Enclosing the natural occupation numbers of TlCl

TlCl has a bond of 2.53 Å, with z pointing from Tl to Cl. Ĥ is the Coulomb Hamiltonian of 10 electrons (28 more are frozen) in 8 orbitals: 7σ² 8σ² 4π⁴ 9σ² of Hartree–Fock (RHF) in def2-TZVP (whose core potential replaces a further 60 electrons, not counted in the labels), and the span of their 3 most occupied MP2 natural virtuals. Its rounded integrals define a finite-basis problem, not the continuum one. Energies are in mEh, with totals counted from E(RHF) = −631.108 Eh. The Fock levels are 7σ −863, 8σ −513, 4π −402, 9σ −359, 10σ 380 and 5π 428. Percentages are uncertified weights of vectors in excitations i → a of the RHF determinant (only the largest are listed).

ψ is the lowest of 328 ¹A₁ states (in C₂v), and n₁ ≥ … ≥ n₈ are the eigenvalues of its spin-summed one-electron density matrix. Given sharp floors L under its energy and β under the next level, bound them from the energies E and occupations of trial states φ: the normalized Møller–Plesset wavefunctions through a given order. Bounds are rounded outwards. Widths are taken from the printed bounds; other table entries, intermediate steps and diagnostics use unrounded values.

As an exception, sums of occupations come from their rounded bounds. The margin (±) from Weyl's inequality is rounded up.

The second ¹A₁ level (64% 9σ → 10σ), rounded down, is β = 446. A verified Cholesky factorization of Ĥ − β plus a rank-one term proves that only ψ lies below it (this step needs the whole matrix, and is not timed below). A converged Temple bound gives L ≈ −41.995. By Eckart, the angle between φ and ψ has sin²θ ≤ (E − L)/(β − L). Half of any orbital's occupation is a probability, sin²α, and no measurement separates two states by more than their angle, so α moves by at most θ. By min–max this holds for each n_k.

Order 1 lies 2.1704 above L, so θ ≤ arcsin √(2.1704/487.995) ≈ 0.06674. Its n₆ = 0.0171 has α = 0.0925, so ψ's lies between 2 sin²(0.0925 − θ) and 2 sin²(0.0925 + θ), in [0.001, 0.051]. Its n₅ = 1.9817 has α = 1.4750, so ψ's lies between 2 sin²(1.4750 − θ) and 2 sin²(1.4750 + θ), in [1.947, 1.999]. Weyl's inequality with the trace distance gives only n₆ = 0.0171 ± 0.134, which does not even prove it positive. The last column divides by the uncertified true n₆ = 0.0232.
φ | dimension | ms to find φ | E − L | θ ≤ | true θ (uncertified) | n₅ of φ | of ψ | n₆ of φ | of ψ | width/n₆
RHF | 1 | <0.1 | 42.0 | 0.298 | 0.17 | 2 | [1.827, 2] | 0 | [0, 0.173] | 7.5
order 1 | 44 | 0.2 | 2.17 | 0.0668 | 0.038 | 1.9817 | [1.947, 1.999] | 0.0171 | [0.001, 0.051] | 2.2
order 2 | 251 | 0.3 | 0.154 | 0.0178 | 0.010 | 1.9755 | [1.967, 1.983] | 0.0217 | [0.014, 0.030] | 0.69
order 3 | 328 | 0.3 | 0.0141 | 0.00539 | 0.0031 | 1.9737 | [1.9711, 1.9761] | 0.0229 | [0.0206, 0.0253] | 0.20
order 4 | 328 | 0.4 | 0.00143 | 0.00171 | 0.0011 | 1.9734 | [1.9725, 1.9742] | 0.0231 | [0.0223, 0.0239] | 0.069

With order 4's θ ≤ 0.00171:
occupation | φ's natural orbital | in φ | α | in ψ
n₁ | 91% 7σ | 1.9998 | 1.5606 | [1.99971, 1.99986]
n₂ | 49% 8σ | 1.9972 | 1.5331 | [1.99689, 1.99741]
n₃, n₄ | 100% 4π | 1.9852 | 1.4847 | [1.9846, 1.9858]
n₅ | 56% 9σ | 1.9734 | 1.4551 | [1.9725, 1.9742]
n₆ | 100% 10σ | 0.0231 | 0.1077 | [0.0223, 0.0239]
n₇, n₈ | 100% 5π | 0.0181 | 0.0952 | [0.0174, 0.0188]

The weak occupations, from n₆ on, add up to [0.0571, 0.0615], while 10 less the others gives [0.0569, 0.0617]. Between 0.02 and 1.98, a common rule for choosing active orbitals, lie n₅ to n₆, and provably no others. Lowering L by 0.1 would widen n₆ to [0.017, 0.030], by 1 to [0.007, 0.047] and by 10 to [0, 0.123].

Varying Tl–Cl, with new orbitals, order 4 gives:
Tl–Cl | E − L | β − L | θ ≤ | n₅ of φ | of ψ | n₆ of φ | of ψ
2.20 Å | 0.00161 | 483 | 0.00183 | 1.9755 (8σ) | [1.9746, 1.9763] | 0.0211 (10σ) | [0.0203, 0.0219]
2.53 Å | 0.00143 | 488 | 0.00171 | 1.9734 (9σ) | [1.9725, 1.9742] | 0.0231 (10σ) | [0.0223, 0.0239]
3.00 Å | 0.00174 | 427 | 0.00202 | 1.9723 (9σ) | [1.9713, 1.9733] | 0.0239 (10σ) | [0.0230, 0.0248]
3.40 Å | 0.00635 | 424 | 0.00388 | 1.9708 (9σ) | [1.9689, 1.9727] | 0.0235 (10σ) | [0.0218, 0.0252]
4.00 Å | 0.00663 | 441 | 0.00388 | 1.9733 (9σ) | [1.9714, 1.9751] | 0.0205 (10σ) | [0.0189, 0.0221]